Building a superpotential for a power-law potential, one function at a time

In the continuum in three dimensions, H = −∇² + V(r) (ħ = 1, mass ½), with V(r) = r^(1/3). Bound the lowest level E with ℓ = 0 and with ℓ = 1 by factorizing H. Errors are relative to the kinetic energy.

Bounds are rounded outwards (lower ones down, upper ones up). Errors come from the printed numbers, unless stated otherwise.

For ℓ = 0 and any φ(r), let A = d/dr − 1/r + φ. On reduced radial functions H = A†A + L, where L = V + φ′ + 2φ/r − φ², so E ≥ inf L (Barta), as A†A ≥ 0. If the solution of Au = 0 has a finite norm and energy, it gives the upper bound ⟨L⟩. Maximizing inf L is a convex problem. Of 28 candidate terms, each step adds the one that does best and can be rounded and proved in interval arithmetic, with near ties going to the shorter formula. A few of the others, picked by rank, are compared with it, using unrounded and uncertified optima. The tables give each step's bounds, L at a few radii, and the time to round and prove the lower bound. Errors are measured from the middle of the node count's interval.

1. Alone, r^(1/6) leaves an error of 32%. Using r/√(1 + r²) instead would make it about the same, and using a constant instead would make it 1.5 times as large. With φ = 0.4r^(1/6), L = 13/(15r^(5/6)) + 0.84r^(1/3) ≥ 1.541, tightest at r ≈ 2.3. Here u = r exp(−12r^(7/6)/35).
2. Adding r e^(−0.1r) removes 92% of the error. That gain would be 98% as large with r/√(25 + r²), 12% with 1/(5 + r) and under 1% with 1/r. With φ = 0.14r^(1/6) + 0.1494r e^(−0.1r), L = 91/(300r^(5/6)) + 0.9804r^(1/3) + 0.4482e^(−0.1r) − 0.01494r e^(−0.1r) − 0.041832r^(7/6) e^(−0.1r) − 0.02232036r²e^(−0.2r) ≥ 1.61, tightest at r ≈ 1.6 and 4.4. Here u = r exp(−0.12r^(7/6) + 14.94e^(−0.1r) + 1.494r e^(−0.1r)).
3. Adding r/√(1 + r²) removes 65% of the error. That gain would be 87% as large with r e^(−0.25r²), 15% with 1/(1 + r) and under 1% with 1/r. With φ = 0.032r^(1/6) + 0.156r e^(−0.1r) + 0.1144r/√(1 + r²), φ′ = 2/(375r^(5/6)) + 0.0156(10 − r)e^(−0.1r) + 0.1144/(1 + r²)^(3/2) and L ≥ 1.6137, tightest at r ≈ 1.6 and 3.8.
4. Adding r e^(−0.25r²) removes 41% of the error. That gain would be 46% as large with r/√(25 + r²). With φ = 0.044r^(1/6) + 0.166r e^(−0.1r) + 0.0734r/√(1 + r²) + 0.0097r e^(−0.25r²), φ′ = 11/(1500r^(5/6)) + 0.0166(10 − r)e^(−0.1r) + 0.0734/(1 + r²)^(3/2) + 0.00485(2 − r²)e^(−0.25r²) and L ≥ 1.6145, tightest at r ≈ 2.0 and 4.5.

A validated node count gives 1.6156750 < E < 1.6156751, with a kinetic energy near 0.231.
step | lower | error | upper | error | L(0.4) | L(1.5) | L(2.7) | L(4.3) | L(7) | time
1 | 1.541 | 32% | 1.6250 | 4.0% | 2.479 | 1.580 | 1.548 | 1.623 | 1.778 | 8 ms
2 | 1.61 | 2.5% | 1.61583 | 0.067% | 1.7811 | 1.6101 | 1.6125 | 1.6101 | 1.6352 | 0.3 s
3 | 1.6137 | 0.86% | 1.61578 | 0.045% | 1.6164 | 1.6138 | 1.6145 | 1.6142 | 1.6478 | 90 ms
4 | 1.6145 | 0.51% | 1.615729 | 0.023% | 1.6182 | 1.6148 | 1.6149 | 1.6146 | 1.6374 | 0.1 s

Refitting without one term multiplies the final unrounded error by 38 (r^(1/6)), 21 (r e^(−0.1r)), 2.0 (r/√(1 + r²)) and 1.6 (r e^(−0.25r²)). At step 4 the dual optimum (uncertified), the lowest-energy distribution that these terms can't rule out, puts probabilities 0.057, 0.550 and 0.393 at r ≈ 0.602, 1.98 and 4.48. Its ⟨r⟩ ≈ 2.88 and ⟨V⟩ ≈ 1.39 compare with the true 2.88 and 1.38.

For ℓ = 1, L = V + φ′ + 4φ/r − φ².

1. Alone, r^(1/6) leaves an error of 17%. Using r/√(1 + r²) instead would make it 1.3 times as large, and using a constant instead would make it 1.5 times as large. With φ = 0.4r^(1/6), L = 5/(3r^(5/6)) + 0.84r^(1/3) ≥ 1.858, tightest at r ≈ 3.9. Here u = r² exp(−12r^(7/6)/35).
2. Adding r e^(−0.05r) removes 92% of the error. That gain would be 95% as large with r/(4 + r²). With φ = 0.17r^(1/6) + 0.0852r e^(−0.05r), L = 17/(24r^(5/6)) + 0.9711r^(1/3) + 0.426e^(−0.05r) − 0.00426r e^(−0.05r) − 0.028968r^(7/6) e^(−0.05r) − 0.00725904r²e^(−0.1r) ≥ 1.9012, tightest at r ≈ 3.3 and 8.4. Here u = r² exp(−51r^(7/6)/350 + 34.08e^(−0.05r) + 1.704r e^(−0.05r)).
3. Adding r/√(4 + r²) removes 88% of the error. That gain would be 98% as large with r/(1 + r²). With φ = 0.044r^(1/6) + 0.0882r e^(−0.05r) + 0.1615r/√(4 + r²), φ′ = 11/(1500r^(5/6)) + 0.00441(20 − r)e^(−0.05r) + 0.646/(4 + r²)^(3/2) and L ≥ 1.90445, tightest at r ≈ 3.4 and 6.8.

A validated node count gives 1.90488667 < E < 1.90488668, with a kinetic energy near 0.272.
step | lower | error | upper | error | L(1) | L(2.9) | L(4.4) | L(6.3) | L(10) | time
1 | 1.858 | 17% | 1.9115 | 2.4% | 2.507 | 1.884 | 1.861 | 1.911 | 2.054 | 10 ms
2 | 1.9012 | 1.4% | 1.904982 | 0.035% | 2.0465 | 1.9019 | 1.9027 | 1.9032 | 1.9037 | 40 ms
3 | 1.90445 | 0.16% | 1.9048891 | 0.00089% | 1.90526 | 1.90466 | 1.90469 | 1.90454 | 1.91161 | 60 ms

At step 3 the dual optimum (uncertified), the lowest-energy distribution that these terms can't rule out, puts probabilities 0.013, 0.639 and 0.348 at r ≈ 0.869, 3.37 and 6.90. Its ⟨r⟩ ≈ 4.57 and ⟨V⟩ ≈ 1.63 compare with the true 4.56 and 1.63.

These factorizations alone put the excitation energy between 0.2887 and 0.2904.